Ground-state positivity for five Pauli strings on two qubits

Each site has a spin ½ with Pauli matrices X, Y, Z, and a string is a product of these. Without a trial state, bound ⟨O⟩ from below in every ground state, for
  (a) H = X₂ − X₁X₂ − X₁Z₂ − Z₁Z₂ − Y₁Z₂
    O = X₁Z₂
  (b) H = 2X₂ + 4X₁X₂ + X₁Z₂ − 3Z₁Z₂ − 2Y₁Z₂
    O = −X₂
  (c) H = X₂ + 3X₁X₂ + 3X₁Z₂ + 2Z₁Z₂ − 3Y₁Z₂
    O = −Z₁Z₂
  (d) H = −X₂ − 2X₁X₂ − 2X₁Z₂ + Z₁Z₂ + 2Y₁Z₂
    O = X₁Z₂

Lower bounds are rounded down. Percentages come from the rounded numbers as printed.

(a) No operator A can lower a ground state's energy E₀, so ⟨A†[H, A]⟩ = ⟨A†(H − E₀)A⟩ ≥ 0. Write Re for the Hermitian part. A commutator with H has mean 0 in any eigenstate. Take
  A₁ = 3X₁ + iZ₁Y₂ + 2iY₁Y₂
    [H, A₁] = (−2 + 6i)Z₁Z₂ + (−4 − 6i)Y₁Z₂ − 6X₂
    Re(A₁†[H, A₁]) = −10X₂ + 30Y₁Z₂ + 24Z₁Z₂ − 36X₁X₂
  A₂ = 3X₁X₂ + iY₂
    [H, A₂] = −2Z₂ + 2X₁Z₂ − 6iY₂ − 2X₁X₂ − 2Z₁X₂ − 2Y₁X₂
    Re(A₂†[H, A₂]) = −12 − 2X₂ + 2X₁X₂ + 20X₁Z₂ + 2Z₁Z₂ + 2Y₁Z₂
  A₃ = Z₁Y₂ + 2iY₁Y₂ + X₁
    [H, A₃] = 4iZ₁Z₂ + (−4 − 2i)Y₁Z₂ + (−4 + 2i)X₂
    Re(A₃†[H, A₃]) = −12X₂ − 16X₁X₂ + 12Y₁Z₂ + 4Z₁Z₂
  A₄ = 2Y₁Y₂ − 3iZ₁Y₂ − X₁
    [H, A₄] = 6iY₁Z₂ + (6 − 2i)Z₁Z₂ + (6 + 4i)X₂
    Re(A₄†[H, A₄]) = −30X₂ − 36X₁X₂ + 24Z₁Z₂ + 10Y₁Z₂
  i[H, X₁Y₂]/2 = −X₁Z₂ + Z₂ − X₂, whose mean is 0
  i[H, Y₂]/2 = −Z₂ + X₁Z₂ − X₁X₂ − Z₁X₂ − Y₁X₂, whose mean is 0
  i[H, Y₁]/2 = Z₁X₂ + Z₁Z₂ − X₁Z₂, whose mean is 0
  i[H, Z₁]/2 = −Y₁X₂ − Y₁Z₂ + X₁Z₂, whose mean is 0
Let W = Re(A₁†[H, A₁]) + 9Re(A₂†[H, A₂]) + Re(A₃†[H, A₃]) + Re(A₄†[H, A₄]) − 70(i[H, X₁Y₂]/2) − 70(i[H, Y₂]/2) − 70(i[H, Y₁]/2) + 70(i[H, Z₁]/2), and compare it with O term by term:
operator | coefficient in W | in 320·O
X₁Z₂ | 9·20 − 70·(−1) − 70 − 70·(−1) + 70 = 320 | 320
X₂ | −10 + 9·(−2) − 12 − 30 − 70·(−1) = 0 | 0
Y₁Z₂ | 30 + 9·2 + 12 + 10 + 70·(−1) = 0 | 0
Z₁Z₂ | 24 + 9·2 + 4 + 24 − 70 = 0 | 0
X₁X₂ | −36 + 9·2 − 16 − 36 − 70·(−1) = 0 | 0
Z₂ | −70 − 70·(−1) = 0 | 0
Z₁X₂ | −70·(−1) − 70 = 0 | 0
Y₁X₂ | −70·(−1) + 70·(−1) = 0 | 0
1 | 9·(−12) = −108 | 0
So 320·O = W + 108. As ⟨W⟩ ≥ 0, ⟨O⟩ ≥ 0.3375.

Numerically (uncertified) the mean is 0.344, of which the bound proves 98%.

(b) Squares have nonnegative means in any state. Take
  A₁ = 6Y₁Z₂ + 3iY₁Y₂ − 5iX₁
    [H, A₁] = −24iY₁Y₂ − 42Y₁Z₂ + 20Z₁Z₂ − 12X₂ + 12iZ₁ + 36iX₁
    Re(A₁†[H, A₁]) = −504 − 270X₂ − 72X₁Z₂ + 426Z₁Z₂ + 136Y₁Z₂
  A₂ = 5 + 12X₂ − 3iX₁Y₂ + 9iZ₁Y₂ + 5iY₁Y₂
    A₂†A₂ = 284 + 120X₂ + 72X₁Z₂ − 216Z₁Z₂ − 120Y₁Z₂
  i[H, Z₁Y₂]/2 = −2Z₁Z₂ − 3X₂, whose mean is 0
  i[H, Y₁Y₂]/2 = −2Y₁Z₂ − 2X₂, whose mean is 0
Let W = Re(A₁†[H, A₁]) + A₂†A₂ + 105(i[H, Z₁Y₂]/2) + 8(i[H, Y₁Y₂]/2):
operator | in W | in 481·O
X₂ | −270 + 120 + 105·(−3) + 8·(−2) = −481 | −481
X₁Z₂ | −72 + 72 = 0 | 0
Z₁Z₂ | 426 − 216 + 105·(−2) = 0 | 0
Y₁Z₂ | 136 − 120 + 8·(−2) = 0 | 0
1 | −504 + 284 = −220 | 0
So 481·O = W + 220. Thus ⟨O⟩ ≥ 220/481 ≥ 0.4573.

Numerically the mean is 0.481, of which the bound proves 95%.

(c) Take
  A₁ = 4X₁Z₂ − 2iY₁X₂ + 7Z₁X₂ + 6iZ₂
    [H, A₁] = (36 − 8i)X₁Y₂ − 26iY₁ + (12 + 24i)Z₁ + 4iY₂
    Re(A₁†[H, A₁]) = 104X₂ + 236Z₁Z₂ − 312Y₁Z₂ − 406X₁X₂
  A₂ = 2Y₂ + 6iZ₁X₂ − 3iZ₂ + 9iX₁Z₂ − iX₁X₂ − 9iY₁X₂
    [H, A₂] = 4iZ₂ − 24Y₂ + 12iX₁Z₂ − 12iX₁X₂ − 8iZ₁X₂ + 12iY₁X₂
    Re(A₂†[H, A₂]) = −96 − 80X₂ + 192X₁X₂ − 160Z₁Z₂ + 240Y₁Z₂
  i[H, Z₁Y₂]/2 = −Z₁Z₂ + 2X₂, whose mean is 0
  i[H, X₁]/2 = −2Y₁Z₂ − 3Z₁Z₂, whose mean is 0
Let W = Re(A₁†[H, A₁]) + 2Re(A₂†[H, A₂]) + 28(i[H, Z₁Y₂]/2) + 83(i[H, X₁]/2):
operator | in W | in 361·O
Z₁Z₂ | 236 + 2·(−160) + 28·(−1) + 83·(−3) = −361 | −361
X₂ | 104 + 2·(−80) + 28·2 = 0 | 0
Y₁Z₂ | −312 + 2·240 + 83·(−2) = 2 | 0
X₁X₂ | −406 + 2·192 = −22 | 0
1 | 2·(−96) = −192 | 0
So 361·O = W + 192 − 2Y₁Z₂ + 22X₁X₂. As ⟨W⟩ ≥ 0 and no string's mean exceeds 1 in size, ⟨O⟩ ≥ (192 − 2 − 22)/361 = 168/361 ≥ 0.4653.

Numerically the mean is 0.488, of which the bound proves 95%.

(d) Take
  A₁ = 7X₁ − 5iZ₁Y₂ − 5iY₁Y₂
    [H, A₁] = (−10 − 28i)Z₁Z₂ + (−10 + 14i)Y₁Z₂ − 30X₂
    Re(A₁†[H, A₁]) = 100X₂ − 346Y₁Z₂ − 248Z₁Z₂ − 420X₁X₂
  A₂ = 2Y₂ − 5iX₁X₂
    [H, A₂] = −4iZ₂ − 8iX₁Z₂ + 8iX₁X₂ − 20Y₂ − 4iZ₁X₂ − 8iY₁X₂
    Re(A₂†[H, A₂]) = −80 + 8X₂ + 16X₁X₂ + 116X₁Z₂ − 8Z₁Z₂ − 16Y₁Z₂
  A₃ = 5Z₁Y₂ − 7iY₁Y₂ + 5X₁
    [H, A₃] = −30iZ₁Z₂ + (−14 + 10i)Y₁Z₂ + (−28 − 10i)X₂
    Re(A₃†[H, A₃]) = 248X₂ − 420X₁X₂ − 346Y₁Z₂ − 100Z₁Z₂
  i[H, X₁Y₂]/2 = X₁Z₂ + 2Z₂ − 2X₂, whose mean is 0
  i[H, Y₂]/2 = Z₂ + 2X₁Z₂ − 2X₁X₂ + Z₁X₂ + 2Y₁X₂, whose mean is 0
  i[H, Y₁]/2 = 2Z₁X₂ + 2Z₁Z₂ + X₁Z₂, whose mean is 0
  i[H, Z₁]/2 = −2Y₁X₂ − 2Y₁Z₂ − 2X₁Z₂, whose mean is 0
Let W = Re(A₁†[H, A₁]) + 5Re(A₂†[H, A₂]) + Re(A₃†[H, A₃]) + 193(i[H, X₁Y₂]/2) − 386(i[H, Y₂]/2) + 193(i[H, Y₁]/2) − 386(i[H, Z₁]/2):
operator | in W | in 966·O
X₁Z₂ | 5·116 + 193 − 386·2 + 193 − 386·(−2) = 966 | 966
X₂ | 100 + 5·8 + 248 + 193·(−2) = 2 | 0
Y₁Z₂ | −346 + 5·(−16) − 346 − 386·(−2) = 0 | 0
Z₁Z₂ | −248 + 5·(−8) − 100 + 193·2 = −2 | 0
X₁X₂ | −420 + 5·16 − 420 − 386·(−2) = 12 | 0
Z₂ | 193·2 − 386 = 0 | 0
Z₁X₂ | −386 + 193·2 = 0 | 0
Y₁X₂ | −386·2 − 386·(−2) = 0 | 0
1 | 5·(−80) = −400 | 0
So 966·O = W + 400 − 2X₂ + 2Z₁Z₂ − 12X₁X₂. Thus ⟨O⟩ ≥ (400 − 2 − 2 − 12)/966 = 64/161 ≥ 0.3975.

Numerically the mean is 0.410, of which the bound proves 97%.